Rydberg blockade on a line of 16, at detuning Δ = −1

16 atoms are numbered along a line, and first and second neighbours are blockaded. No such pair may be doubly excited. In units of half the Rabi frequency, H = −Σ σˣᵢ − Δk on the allowed configurations, where k counts excited atoms and Δ = −1. Bound the lowest energy E₀.

Bounds, including those on Hψ/ψ, ⟨k⟩ and the cliques' levels, are rounded outwards (lower ones down, upper ones up). Widths come from the printed bounds.

Keeping the blockade only inside the cliques {1,2,3}, {4}, {5,6,7}, {8,9,10}, {11,12,13}, {14,15,16} enlarges the space, which can only lower the energy. Each clique is then a superatom whose drive grows as √size, with lowest level −(−1 + √(1 + 4×3))/2 > −1.303 and −(−1 + √(1 + 4×1))/2 > −0.619, so E₀ ≥ −5×1.303 − 0.619 = −7.134.

Off-diagonal elements are ≤ 0, so E₀ ≥ min Hψ/ψ for any ψ > 0 (Barta). The N(k) configurations with k excitations leave at most F(k) atoms free to be excited. Take ψ = 0.45ᵏ. Then Hψ/ψ (last column) is lowest for an excited set that leaves the most free:
k | N | such a set | its free atoms | F | −k/0.45 + k − 0.45F ≥
0 | 1 | {} | {1…16} | 16 | −7.2
1 | 16 | {1} | {4…16} | 13 | −7.08
2 | 91 | {1,4} | {7…16} | 10 | −6.95
3 | 220 | {1,4,7} | {10…16} | 7 | −6.82
4 | 210 | {1,4,7,10} | {13,14,15,16} | 4 | −6.69
5 | 56 | {1,4,7,10,13} | {16} | 1 | −6.57
6 | 1 | {1,4,7,10,13,16} | {} | 0 | −7.34
So this ψ gives E₀ ≥ −7.34. From above, ψ = 0.4ᵏ weights the rows by N×0.16ᵏ, mostly k = 0 (14.4%), k = 1 (36.9%), k = 2 (33.6%), k = 3 (13.0%) and k = 4 (2.0%). The unrounded weights give ⟨k⟩ ≥ 1.514, so E₀ ≤ −(−1 + 2/0.4)⟨k⟩ ≤ −6.05.

Now let ψ be any function of k. Barta gives E₀ ≥ −6.95 if every ratio r(k) = ψ(k+1)/ψ(k) has F(k)r(k) ≤ 6.95 + k − k/r(k−1). Rounding each down:
  r(0) = 6.95/16 → 0.4343
  r(1) = (6.95 + 1 − 1/0.4343)/13 → 0.4344
  r(2) = (6.95 + 2 − 2/0.4344)/10 → 0.4345
  r(3) = (6.95 + 3 − 3/0.4345)/7 → 0.435
  r(4) = (6.95 + 4 − 4/0.435)/4 → 0.4386
  r(5) = (6.95 + 5 − 5/0.4386)/1 → 0.55
and finally 6.95 + 6 − 6/0.55 ≈ 2.0 ≥ 0. This is a tridiagonal eigenproblem with squared off-diagonals (k+1)F(k) = 16, 26, 30, 28, 20, 6. Rayleigh's upper bound replaces F(k) by its mean (k+1)N(k+1)/N(k), giving 16, 2²×91/16 ≈ 22.8, 3²×220/91 ≈ 21.8, 4²×210/220 ≈ 15.3, 5²×56/210 ≈ 6.67, 6²×1/56 ≈ 0.643.

Or each excited atom brings its own factor:
atoms | neighbours | factor | true occupation ≈
1, 16 | 1: {2,3} | 0.46 | 0.15
2, 15 | 2: {1,3,4} | 0.42 | 0.10
3, 14 | 3: {1,2,4,5} | 0.42 | 0.07
4, 13 | 4: {2,3,5,6} | 0.46 | 0.09
5, 12 | 5: {3,4,6,7} | 0.42 | 0.09
6, 11 | 6: {4,5,7,8} | 0.42 | 0.08
7, 10 | 7: {5,6,8,9} | 0.46 | 0.09
8, 9 | 8: {6,7,9,10} | 0.42 | 0.09
Of the 595 configurations, none is worse than the first of these three:
  {1,4,7,10,13,16} excited, none free: 6 − 6/0.46 ≥ −7.044
  none excited, all free: −6×0.46 − 10×0.42 ≥ −6.960
  {2,5,8,11,14} excited, none free: 5 − 5/0.42 ≥ −6.905
So E₀ ≥ −7.044, against −7.34 with one factor.

Barta's and Rayleigh's bounds, each optimized separately, with parameters counted after symmetry and widths relative to the 6.0982 that driving provably gains:
  ψ(k), from the two tridiagonal eigenvalues (6 parameters): [−6.9485, −6.0632], 15%
  a factor per excited atom (8 parameters): [−6.9590, −6.0880], 14%
  × a function of k (13 parameters): [−6.5438, −6.0900], 7.4%
  × a factor per free atom (20 parameters): [−6.1270, −6.0980], 0.48%
  × pair factors at distance 2 in the blockade graph (26 parameters, 0.1 s): [−6.1152, −6.0980], 0.28%
  eigenvector (all 595 configurations): [−6.0983, −6.0982]

Eigenvectors also give E₀ ≥ −5.7361 at Δ = −1.25 and −6.494 at −0.75. By concavity in Δ, the ground state's ⟨k⟩ lies between 4(6.0982 − 5.7361) = 1.4484 and 4(6.494 − 6.0982) = 1.5832.